A Landau-level droplet of ten bosons at L = 15 with V₀ and V₂ repulsion: bounds from pair numbers

Ten bosons in the plane are restricted to one Landau level, with orbitals of angular momentum 0, 1, 2, … and total angular momentum L = 15, which leaves 164 states. A pair of relative angular momentum m (even) has the energy V_m = 1 at m = 0, 0.5 at m = 2 and 0 beyond. Bound the least interaction energy E.

After allowing for any numerical error, bounds are rounded outwards (lower ones down, upper ones up).

The energy is Σ V_m n_m, where n_m ≥ 0 is the mean number of pairs with that m, so conditions on the n_m bound it from below. The m of the 45 pairs sum to 10/2 times the part of L that isn't in the centre of mass, so Σ m n_m ≤ 10·15/2 = 75, a mean m ≤ 5/3. The optimum, on the convex hull of V_m, is n₀ = 26.25 and n₄ = 18.75, with V₀ = 1 and V₄ = 0, so E ≥ 26.25·1 + 18.75·0 → 26.250.

The guiding-centre structure factor at wave number √x is a mean square. Averaged over directions, that says S(x) = 5 exp(x/2) + Σ n_m L_m(x) ≥ 0, with Laguerre's L_m. That optimum satisfies this at all 19 points tried, so nothing is gained.

From above, the best single configuration, in the orbitals 1⁸ 3¹ 4¹ (exponents are occupations), has n₀, n₂, …, n₁₄ ≈ 21.05, 15.23, 8.64, 0.08, 0, 0, 0, 0 and, from all its unrounded n_m, E ≤ 28.665. Diagonalization gives 18.97, 14.57, 11.47, 0, 0, 0, 0, 0 and E ≤ 26.251. So the pair bound is already sharp, to within 10⁻⁶ before rounding.

For L = 12 to 17, the best of these methods, rerun at each L, put E in [30.000, 30.001], [28.750, 28.751], [27.500, 27.501], [26.250, 26.251], [25.000, 25.001], [23.750, 23.751]. So it falls strictly on reaching L = 13, 14, 15, 16 and 17, where the lowest state can't be a centre-of-mass excitation.